Testing a 2-RDM bound against second-order perturbation theory: one Ti–O σ and one π bond and one lone pair of TiFO⁺

TiFO⁺, linear at the metal. Bond lengths in Å: Ti–O 1.60. We keep 6 electrons in 5 localized RHF/def2-SVP orbitals, and freeze the other 32. Filled in the mean field: 1 = σ(Ti–O), 2 = p(F), 3 = π(Ti–O). Empty: 4 = π*(Ti–O), 5 = σ*(Ti–O).

H = Σ h_pq E_pq + ½ Σ (pq|rs)(E_pq E_rs − δ_qr E_ps), where E_pq = a_p†a_q + b_p†b_q, and a and b annihilate up and down electrons. Our bounds are for this finite model, defined by these rounded integrals, with h_pq = h_qp, (pq|rs) = (qp|rs) = (rs|pq) and all others zero. All energies are in millihartree.
h11 = −3525, h22 = −2438, h33 = −2947, h44 = −2513, h55 = −2363, h15 = 204, h23 = 4, h24 = 31, h34 = 178
(11|11) = 816, (11|22) = 201, (11|33) = 620, (11|44) = 495, (11|55) = 521, (22|22) = 810, (22|33) = 188, (22|44) = 312, (22|55) = 324, (33|33) = 599, (33|44) = 455, (33|55) = 427, (44|44) = 554, (44|55) = 531, (55|55) = 569
(13|13) = 55, (14|14) = 12, (15|15) = 128, (23|23) = 3, (24|24) = 41, (25|25) = 6, (34|34) = 135, (35|35) = 12, (45|45) = 16
(11|15) = −128, (11|23) = 9, (11|24) = −46, (11|34) = −90, (22|15) = 51, (22|23) = −3, (22|24) = 122, (22|34) = 54, (33|15) = −97, (33|23) = 13, (33|24) = −41, (33|34) = −115, (44|15) = 47, (44|23) = −12, (44|24) = −41, (44|34) = 52, (55|15) = 57, (55|23) = −12, (55|24) = −34, (55|34) = 59
(12|13) = 2, (12|14) = −2, (12|35) = −2, (13|14) = −14, (13|25) = −2, (13|35) = −16, (13|45) = 16, (14|35) = 11, (15|23) = −15, (15|24) = −3, (15|34) = 109, (23|24) = 4, (23|34) = −19, (24|34) = −5, (25|45) = −1

To see why a bound on the energy E of the lowest singlet is loose, we weaken the correlation. Let F = Σ ε_p n_p, where ε is the diagonal of the Fock matrix, and replace H by F + λ(H − F). Does the bound get the energy right to second order in λ, and which conditions make it do so? The variational 2-RDM (two-electron reduced density matrix) lower bound, or bootstrap, is a semidefinite program. Its unknowns are the one- and two-body moments (expectation values), and it minimizes ⟨H⟩ under conditions that the true state meets. The moments that it finds, the minimizer, need not be those of any state. They can be taken real, and averaged over spin rotations and the changes of orbitals' signs that leave H unchanged. We start with the sum rules ⟨N⟩ = 6, ⟨E_pq N⟩ = 6⟨E_pq⟩ and ⟨S²⟩ = 0, and with ⟨O†O⟩ ≥ 0 for every O that removes two electrons (the P condition), adds two (Q) or moves one (G). At each step we try further conditions, shortlist them by their results, and from that list keep the cheapest that gains at least three quarters as much as the best, as λ → 0 when we aim at weak coupling and otherwise at λ = 1.

For orbital 1, say, α1 = a1†a1, β1 = b1†b1, α1′ = 1 − α1, n1 = E11, m1 = 2 − n1, S1 is its spin, and z1, s1 and d1 project on zero, single and double occupation. A configuration lists the number of electrons in each orbital. The upper bound comes from a trial state, here the lowest singlet eigenvector, at −11734.437. Its main configurations, with their weights rounded down, are 22200 93.9%, 22020 2.6%, 12111 1.7%, 22110 1.0%, 02202 0.32%, 12021 0.16%. Numbers are computed in floating point unless they are called proved. Proved bounds are rounded outwards. Unproved energies and gains can be off by 1 in their last digit, as we round them so that they add up. Working uses the printed numbers, an expectation value given without working uses the unrounded moments, and a 0 may be a small number rounded.

The ε_p = h_pp + Σ_i [2(pp|ii) − (pi|pi)], summed over filled i, are −1122, −853, −790, −177 and 35. The mean-field determinant has ⟨H⟩ = −11675.
Second-order perturbation theory lowers the energy by λ² times the sum over excitations of a squared matrix element divided by the rise in F. That is 4(11² − 11·109 + 109²)/1770 ≈ 24.41 for 13→45, 135²/1226 ≈ 14.87 for 33→44, 128²/2314 ≈ 7.08 for 11→55, 41²/1352 ≈ 1.24 for 22→44, 12²/1650 ≈ 0.09 for 33→55, 12²/1890 ≈ 0.08 for 11→44 and 0.08 for the rest, which add up to 47.85.

At λ = 1, ½ and ¼, the lowest singlet's energy less the determinant's, divided by λ², is −59.437, −50.946 and −48.797. The gaps that P, Q and G leave, divided by λ², are 1.101, 0.321 and 0.139. Their limit as λ → 0 comes from another semidefinite program, for the first- and second-order changes in the moments, and is 0.074. It isn't zero, so P, Q and G get even the second-order energy wrong.

Step 1. We aim at weak coupling, and look at λ = ¼, with the lowest eigenvector there as the trial state. We show a few of the moments, rounded, in units of 10⁻⁶. We mostly pick ones that differ a lot from the trial state's, or that a test below depends on.
moment | meaning | trial state | minimizer
z2 | p(F) empty | 54 | 56
m1m2 | holes in σ(Ti–O) times holes in p(F) | 1 | 120
m1n4 | holes in σ(Ti–O) times electrons in π*(Ti–O) | 900 | 995
m2n5 | holes in p(F) times electrons in σ*(Ti–O) | 3 | 123
S1·S2 | spin correlation of σ(Ti–O) and p(F) | 0 | −23
S1·S4 | spin correlation of σ(Ti–O) and π*(Ti–O) | 71 | 87
E51² | a pair from σ(Ti–O) to σ*(Ti–O) | −27888 | −28823
Against the trial state, the minimizer changes the terms of H that move no electrons by +0.013. Among the others, it saves most on moving a pair from σ(Ti–O) to σ*(Ti–O) (−0.030), then a pair from π(Ti–O) to π*(Ti–O) (−0.023).

To leading order, a double excitation's probability is the square of its amplitude, the moment that moves two electrons from given filled to given empty spin orbitals. So the sum of those squares, divided by half the number of excited electrons, should be at most 1 to that order. It is 0.986 in the trial state and 0.989 in the minimizer.

To find the numbered tests, we scan thousands of simple inequalities at the minimizer, and pick a few that it breaks, favouring short ones with a large estimated gain.

(1) The spin of p(F) can't pair fully with σ(Ti–O) and π(Ti–O) at once. They have spin j ≤ 1, and its product with a spin ½ is at least −(j + 1)/2. So S2·(S1 + S3) ≥ −s2.
⟨s2 + S1·S2 + S2·S3⟩ = 4 + (−23) + (−2) = −21, which is impossible. The trial state gives 1.1.

Erdahl's T1 condition is ⟨O†O + OO†⟩ ≥ 0 for any sum O of products of three annihilators. The three-body terms cancel.
(2) This tests the amplitude for moving two electrons from σ(Ti–O) and π*(Ti–O) to π(Ti–O) and σ*(Ti–O) with the T1 operators u = a1b4a5, v = b1a4a5 and w = a3a5b5, writing (u,v) for ⟨u†v + vu†⟩.
(u,u) = ⟨α1β4α5 + α1′β4′α5′⟩ = ⟨½ m1 − ¼ m1n4 − ¼ m1n5 + ¼ n4n5 − ⅓ S1·S4 + ⅓ S1·S5 − ⅓ S4·S5⟩ = ½(1282) − ¼(995) − ¼(1702) + ¼(992) − ⅓(87) + ⅓(−640) − ⅓(−89) ≈ 2.1
(v,v) = ⟨β1α4α5 + β1′α4′α5′⟩ = ⟨½ m1 − ¼ m1n4 − ¼ m1n5 + ¼ n4n5 − ⅓ S1·S4 − ⅓ S1·S5 + ⅓ S4·S5⟩ = ½(1282) − ¼(995) − ¼(1702) + ¼(992) − ⅓(87) − ⅓(−640) + ⅓(−89) ≈ 369
(w,w) = ⟨α3α5β5 + α3′α5′β5′⟩ = ⟨½ m3 + d5 − ½ m3n5⟩ = ½(2612) + 213 − ½(880) = 1079
(u,v) = ⟨−a1†b4†b1a4⟩ = ⟨⅔ S1·S4⟩ = ⅔(87) = 58
(u,w) = ⟨−a3†b5†b4a1⟩ = ⟨−⅓ E31E54 − ⅙ E51E34⟩ = −⅓(−1470) − ⅙(2569) ≈ 62
(v,w) = ⟨a3†b5†b1a4⟩ = ⟨⅙ E31E54 + ⅓ E51E34⟩ = ⅙(−1470) + ⅓(2569) ≈ 611
For O = 4u − 2v + w, (O,O) = 16(2.1) + 4(369) + 1079 − 16(58) + 8(62) − 4(611) ≈ −287, which is impossible. The trial state gives 121.

T2 is like T1, but for products of a creator followed by two annihilators. T2′ extends T2 by letting each of its two squares add its own single annihilators, on any of the same orbitals, to O. Braces limit O to some orbitals. Three sets in braces give the orbitals for each of O's three factors. Doublet or quartet limits O to that spin. We can ask that a few orbitals have a positive reduced density matrix, with only the electron numbers and spins that the other orbitals can complete. Its higher moments are new unknowns, shared with any other condition on those orbitals.
A condition's cost is its number of Lagrange multipliers: one for an equation or inequality, and r(r + 1)/2 for each spin block with r rows, which makes 1000 for P, Q and G.
Several candidates are chosen in advance, with each factor on all the filled or all the empty orbitals. They include two blocks of T2′ that we already expect, together, to get the second order right. To search for good orbitals for another condition, we estimate the gains of many choices at the λ that we look at, solve with up to three of the most promising, and list the best at that λ. Other candidates may just take the orbitals of a numbered test. In all we solve with 18 conditions, and list 13.
condition | cost | gap/λ² at 1 | at ½ | at ¼ | as λ → 0
(1) for every choice of orbitals | 30 | 1.096 | 0.286 | 0.119 | 0.074
quartet T1 | 55 | 1.101 | 0.321 | 0.139 | 0.074
T1 on {1,2,3}{4,5}{4,5} | 84 | 1.073 | 0.291 | 0.108 | 0.051
T2 on {4,5}†{1,2,3}{1,2,3} | 192 | 1.101 | 0.321 | 0.139 | 0.074
T1 on {1,3,4,5} | 220 | 0.974 | 0.266 | 0.099 | 0.042
T2′ on {1,2,3}†{4,5}{4,5} | 259 | 1.096 | 0.317 | 0.138 | 0.025
T2 on {4,5}†{1,2,3}{4,5} | 378 | 1.053 | 0.252 | 0.081 | 0.017
T2′ on {4,5}†{1,2,3}{1,2,3} | 427 | 1.101 | 0.321 | 0.139 | 0.041
quartet T2 on {2,3,4}†{1,3,4,5}{2,3,4,5} | 465 | 0.784 | 0.182 | 0.051 | 0.011
density matrix of {1,3,4,5} | 475 | 0.128 | 0.034 | 0.015 | 0.000
T2′ on {1,4,5} | 606 | 1.032 | 0.245 | 0.078 | 0.020
T2′ on {1,2,3}†{4,5}{4,5} plus T2′ on {4,5}†{1,2,3}{1,2,3} | 686 | 1.096 | 0.317 | 0.138 | 0.000
T2′ on {1,3,4,5}†{1,4}{4,5} | 744 | 0.893 | 0.220 | 0.071 | 0.014
The cheapest that gets the second order right, to these digits, is the density matrix of {1,3,4,5}. We keep T2 on {4,5}†{1,2,3}{4,5}.

Step 2. We aim at full strength, and look at λ = 1. The unit is now 10⁻⁵.
moment | meaning | trial state | minimizer
z2 | p(F) empty | 55 | 72
m1m2 | holes in σ(Ti–O) times holes in p(F) | 5 | 238
m2n5 | holes in p(F) times electrons in σ*(Ti–O) | 8 | 253
S1·S2 | spin correlation of σ(Ti–O) and p(F) | 0 | 12
E51² | a pair from σ(Ti–O) to σ*(Ti–O) | −10782 | −11982
Against the trial state, the minimizer changes the terms of H that move no electrons by +2.29. Among the others, it saves most on moving a pair from σ(Ti–O) to σ*(Ti–O) (−1.54), then two electrons from σ(Ti–O) and π(Ti–O) to π*(Ti–O) and σ*(Ti–O) (−1.11), then a pair from π(Ti–O) to π*(Ti–O) (−0.94).

(3) This tests the amplitude for moving a pair from σ(Ti–O) to σ*(Ti–O) with the T1 operators u = a2a5b5, v = a1a2b5 and w = a1b1a2.
(u,u) = ⟨α2α5β5 + α2′α5′β5′⟩ = ⟨½ m2 + d5 − ½ m2n5⟩ = 387
(v,v) = ⟨α1α2β5 + α1′α2′β5′⟩ = ⟨½ n5 + ¼ m1m2 − ¼ m1n5 − ¼ m2n5 + ⅓ S1·S2 − ⅓ S1·S5 − ⅓ S2·S5⟩ = 957
(w,w) = ⟨α1β1α2 + α1′β1′α2′⟩ = ⟨1 − m1 − ½ m2 + z1 + ½ m1m2⟩ = 97725
(u,v) = ⟨a5†a1α2′ − a5†a1β5⟩ = ⟨−½ E51n5 + ⅙ E51m2 + ⅙ E52E21⟩ = 187
(u,w) = ⟨a5†b5†b1a1⟩ = ⟨½ E51²⟩ = −5991
(v,w) = ⟨−b5†b1 + b5†b1α1′ + b5†b1α2′⟩ = ⟨−½ E51 + ½ E51m1 + ⅓ E51m2 − ⅙ E52E21⟩ = 546
For O = 16u − 4v + w, (O,O) = 256(387) + 16(957) + 97725 − 128(187) + 32(−5991) − 8(546) = −7907, which is impossible. The trial state gives 17331.

(4) W = S2·S4 − S1·S2 vanishes unless p(F) has an unpaired electron. If only orbital 4 has one too, W ≥ −¾, and if only 1 has, W ≥ −¼. If both have, W is 0 in the quartet and ±½√3 in the doublets. So, rounding down, W ≥ −⅞ s2.
⟨⅞ s2 + S2·S4 − S1·S2⟩ = ⅞(11) + (−10) − 12 ≈ −12.4, which is impossible. The trial state gives 4.3.

condition | cost | gap/λ² at 1 | at ½ | at ¼ | as λ → 0
T1 on {2}{1,5}{1,5} | 11 | 1.040 | 0.252 | 0.081 | 0.017
T1 on {1,2,3}{4,5}{4,5} | 84 | 1.052 | 0.252 | 0.079 | 0.016
density matrix of {1,2,4} | 91 | 0.887 | 0.221 | 0.070 | 0.015
T1 on {1,2,3}{1,2,3}{4,5} | 192 | 1.053 | 0.252 | 0.081 | 0.017
T2 on {1,2,3}†{1,2,3}{4,5} | 837 | 1.023 | 0.236 | 0.068 | 0.011
all of T1 | 875 | 0.784 | 0.172 | 0.045 | 0.000
quartet T2 | 1275 | 0.725 | 0.163 | 0.043 | 0.000
The cheapest that gets the second order right, to these digits, is all of T1. We keep all of T1.

Step 3. We aim at full strength, and look at λ = 1. The unit is now 10⁻⁴.
moment | meaning | trial state | minimizer
m3 | holes in π(Ti–O) | 851 | 875
n4 | electrons in π*(Ti–O) | 862 | 886
m3n4 | holes in π(Ti–O) times electrons in π*(Ti–O) | 1420 | 1466
E51² | a pair from σ(Ti–O) to σ*(Ti–O) | −1078 | −1176
E51E43 | electrons from σ(Ti–O) to σ*(Ti–O) and from π(Ti–O) to π*(Ti–O) | −2442 | −2489
Against the trial state, the minimizer changes the terms of H that move no electrons by +2.02. Among the others, it saves most on moving a pair from σ(Ti–O) to σ*(Ti–O) (−1.25), then two electrons from σ(Ti–O) and π(Ti–O) to π*(Ti–O) and σ*(Ti–O) (−1.01), then a pair from π(Ti–O) to π*(Ti–O) (−0.93).

We solve with 6 conditions, and list 5.
condition | cost | gap/λ² at 1 | at ½ | at ¼ | as λ → 0
quartet T1 | 55 | 0.784 | 0.172 | 0.045 | 0.000
T2′ on {1,2,3}†{4,5}{4,5} | 259 | 0.784 | 0.171 | 0.045 | 0.000
T2′ on {4,5}†{1,2,3}{1,2,3} | 427 | 0.784 | 0.172 | 0.045 | 0.000
density matrix of {1,3,4,5} | 475 | 0.111 | 0.031 | 0.014 | 0.000
doublet T2 on {1,3,4,5} | 2080 | 0.487 | 0.123 | 0.039 | 0.000
We keep the density matrix of {1,3,4,5}.

At λ = 1 the gap is now 0.111, and the error in the second-order energy has gone from 0.074 to 0.000. Leaving out each addition in turn would lose 0.000, 0.017 and 0.673 at λ = 1. For comparison, P, Q and G would leave 0.784 with all of T1 at a cost of 875, or 0.028 with all of T2′ at a cost of 10455.

For the conditions that we kept, the Lagrange multipliers write H as a constant plus terms with nonnegative expectation values (a sum-of-squares certificate, too long to print). Rounding them and the trial state, checking in exact arithmetic and rounding the result outwards proves −11734.549 ≤ E ≤ −11734.437.
Evaluating the certificate in the trial state shows where the remaining gap is, rounded so as to add up: 0.009 in Q, 0.046 in G, 0.017 in all of T1 and 0.039 in the density matrix of {1,3,4,5}. The other conditions have under 0.001 each.